Weighted cluster bounds for the Emery model on the CuO₂ plane

Spin-½ holes move on an infinite two-dimensional lattice with sites A, B and C in each cell. A is copper, and the rest oxygen. Each cell's bonds, with the far end's cell offset in brackets, are of two types:
  α (Cu–O): A–B, A–C, B–A(1,0), C–A(0,1), with t = 1, V = 0.5
  β (O–O): B–C, B–C(1,0), C–B(0,1), B–C(1,−1), with t = 0.5, V = 0
Coordination numbers are 4 for A, and 6 for B and C.

  H = Σ_bonds [−t T_ij + V n_i n_j] + Σ_sites [U d_i + ε n_i],

with T_ij = Σ_σ (c†_iσ c_jσ + h.c.), n_i = n_i↑ + n_i↓ and d_i = n_i↑ n_i↓. Here U = 6, ε = 0 on A; U = 0, ε = 2 on B and C. There are n = 5/12 holes per site, or 5/4 per cell, and e is the ground-state energy per site. How well do clusters of 2 to 8 sites bound e from below?

Bounds are rounded outwards (lower ones down, upper ones up), and levels are rounded down unless marked “about”. Unless stated otherwise, gaps and percentages come from the printed numbers.

Single bonds. Sharing each site's terms equally among its bonds writes H − μ Σ n_i, with μ = −1.2, as a sum of two-site operators h.
  α, 4 per cell (1 = A, 2 = B): h = −T_12 + 0.5 n_1 n_2 + 1.5 d_1 + 0.3 n_1 + (8/15) n_2. Its covalent and two ionic singlets form [[4/3, −√2, −√2], [−√2, 2.1, 0], [−√2, 0, 16/15]]. With N = 0 to 4 holes the lowest levels are 0, −0.5902, −0.6038, 3 − (1/30)√1261 ≥ 1.8163 and 31/6.
  β, 4 per cell (1 = B, 2 = C): h = −0.5 T_12 + (8/15)(n_1 + n_2). Its covalent and even ionic singlets form [[16/15, −1], [−1, 16/15]]. The levels are 0, 1/30, 1/15, 1.1 and 32/15.
A cell has ⟨Σ n_i⟩ = 1.25, so e ≥ [4 × (−0.6038) + 4 × (0) − 1.2 × 1.25]/3 ≥ −1.3051.

Upper bounds come from trial states. Uncorrelated sites, filled at random so as to minimize just the on-site terms, have energy 0.25. A Hartree–Fock state in a tripled cell (local spins up to 0.20, hardly any net spin) gives e ≤ −0.5022. Separate strips holding 13/16 of the bonds, in matrix-product states of bond dimension 50, give e ≤ −0.4584. A gap is the distance from a lower bound to −0.5022, relative to the energy 0.25 + 0.5022 = 0.7522 gained over the uncorrelated sites.

Anderson's clusters. Averaging a ground state over the lattice's symmetries keeps its energy and gives equivalent terms equal means. The equivalent sites are B ~ C. So if a cluster operator h has the same total coefficient, for each type of term, as one cell of H − μ Σ n_i, then 3e − 1.25μ = ⟨h⟩, which is at least the lowest level λ of h over all sectors of particle number and Sᶻ. Each bound has its own best μ, and a cluster's means refer to a mixture of the lowest states of h with the right density. The table gives the lower bound on e when each total is shared equally, and when the shares are optimized. Sites are named by position, so B10 is site B of cell (1,0).
row | sites | shape | bonds | largest sector | equal weights | optimized | gap | seconds
(a) | A00 B00 C00 | triangle | 2α 1β | 9 | −1.0644 | −1.0644 | 75% | <0.1
(b) | B01 C10 A11 B11 | two triangles | 3α 2β | 36 | −1.0296 | −1.0100 | 68% | <0.1
(c) | B01 C10 A11 B11 C11 | four triangles | 4α 4β | 100 | −0.9943 | −0.9943 | 65% | <0.1
(d) | A01 B01 C10 A11 B11 C11 | four triangles, one dangling site | 5α 4β | 400 | −0.9213 | −0.8181 | 42% | 0.5
(e) | A01 B01 C01 C10 A11 B11 C11 | five triangles | 6α 5β | 1225 | −0.8972 | −0.7585 | 34% | 2
(f) | B00 B01 A10 B10 C10 A11 B11 | four triangles | 6α 4β | 1225 | −0.9095 | −0.7793 | 37% | 1
(g) | A00 B00 C00 A01 B01 A10 C10 A11 | four triangles, 4-ring | 8α 4β | 4900 | −0.7377 | −0.7377 | 31% | 2
(h) | B01 B02 C10 A11 B11 C11 A12 B12 | six triangles | 7α 6β | 4900 | −0.8730 | −0.7158 | 28% | 7

Number the sites as listed, from 1. Row (b) has bonds α 13 23 34, β 12 24. Its optimized weights, at μ = −1.69, round to
  h = −2.67(T_13 + T_34)/2 − 1.33 T_23 − 2(T_12 + T_24)/2 + 6 d_3 + 1.33(n_1 n_3 + n_3 n_4)/2 + 0.67 n_2 n_3 + 4.25(n_1 + n_4)/2 + 3.13 n_2 + 1.69 n_3.
With 0, 1, 2, … holes the lowest levels are about 0.00, −0.918, −0.917, 1.55, 3.98, 8.36, 12.71, 19.90, 32.14. The proved minimum gives e ≥ [−0.9182 − 1.69 × 1.25]/3 ≥ −1.0103. A separate certificate, not shown, has less rounded coefficients, and its own minimum over all particle numbers gives −1.0100.

Row (d) has bonds α 12 24 34 45 46, β 23 26 35 56. Its optimized weights, at μ = 0.49, round to
  h = −1.82 T_12 − 1.24 T_24 − 0.24(T_34 + T_46)/2 − 0.7 T_45 − 1.47(T_23 + T_26)/2 − 0.53(T_35 + T_56)/2 + 1.6 d_1 + 4.4 d_4 − 0.54 n_1 n_2 + 0.77 n_2 n_4 + 1.3(n_3 n_4 + n_4 n_6)/2 + 0.47 n_4 n_5 + 3.33 n_2 − 0.51(n_3 + n_6)/2 + 0.2 n_5 + 0.51 n_1 − n_4.
The levels are about 0.00, −1.92, −3.066, −3.068, −3.036, −3.073, −2.86, −2.40, −1.81, 0.91, 4.42, 10.18, 19.06. The proved minimum gives e ≥ [−3.0733 + 0.49 × 1.25]/3 ≥ −0.8203. A separate certificate with less rounded coefficients gives −0.8181.

Row (h) has bonds α 14 27 34 45 46 67 78, β 13 16 26 35 56 68. In its certificate, at μ = 0.28, h is the sum over rows of the coefficient times the average of the operators.
operators | equal share | mean at equal shares (uncertified) | optimized coefficient, rounded
T_ij on α bonds, total −4:
  T_14, T_45 | 2/7 | 0.85 | −0.51
  T_27, T_78 | 2/7 | 0.73 | 0.11
  T_34 | 1/7 | 0.89 | −0.75
  T_46 | 1/7 | 0.76 | −1.74
  T_67 | 1/7 | 0.79 | −1.11
T_ij on β bonds, total −2:
  T_13, T_35 | 1/3 | 0.67 | 0.16
  T_16, T_56 | 1/3 | 0.57 | −0.88
  T_26, T_68 | 1/3 | 0.54 | −1.28
d_i on A, total 6:
  d_4 | 1/2 | 0.05 | 4.86
  d_7 | 1/2 | 0.02 | 1.14
n_i n_j on α bonds, total 2:
  n_1 n_4, n_4 n_5 | 2/7 | 0.11 | 0.82
  n_2 n_7, n_7 n_8 | 2/7 | 0.06 | 0.13
  n_3 n_4 | 1/7 | 0.12 | 0.24
  n_4 n_6 | 1/7 | 0.21 | 0.57
  n_6 n_7 | 1/7 | 0.20 | 0.24
n_i on B and C, total 3.44:
  n_1, n_5 | 1/3 | 0.32 | −0.37
  n_2, n_8 | 1/3 | 0.24 | 0.07
  n_3 | 1/6 | 0.36 | 0.25
  n_6 | 1/6 | 0.48 | 3.49
n_i on A, total −0.28:
  n_4 | 1/2 | 0.59 | −0.12
  n_7 | 1/2 | 0.60 | −0.16
The levels are about 0.00, −1.55, −2.487, −2.500, −2.495, −2.482, −2.504, −2.470, −2.42, −2.34, −2.27, −2.10, −1.29, 0.98, 4.64, 11.40, 20.32. The proved minimum gives e ≥ [−2.5045 + 0.28 × 1.25]/3 ≥ −0.7182. A separate certificate with less rounded coefficients gives −0.7158. Equal weights let ⟨n_6⟩ exceed ⟨n_2⟩ by 0.24, and the optimum brings both to about 0.33.

Reweighting (h) gains 0.1572, or 42% of its gap at equal weights. By the unrounded bounds of separate runs, reweighting only n_i n_j gives 21% of that gain, only n_i gives 14%, only T_ij gives 3% and only d_i gives 2%. Reweighting all but n_i n_j gives 99%, all but n_i gives 53%, all but T_ij gives 26% and all but d_i gives 95%.

The gap 0.2136 of (h) splits among the terms of H by the difference of their uncertified means:
term | coefficient per site | mean in the bound | in the best trial state | part of the gap
T_ij on α bonds | −4/3 | 0.7282 | 0.6627 | 0.0873
T_ij on β bonds | −2/3 | 0.4842 | 0.3816 | 0.0684
d_i on A | 2 | 0.0287 | 0.0527 | 0.0480
n_i n_j on α bonds | 2/3 | 0.1180 | 0.1310 | 0.0087
n_i on B and C | 4/3 | 0.3314 | 0.3324 | 0.0013
These approximate parts add up to 0.2137.

Result: −0.7158 ≤ e ≤ −0.5022, a gap of 28%. The lower bound comes from the separate certificate for row (h).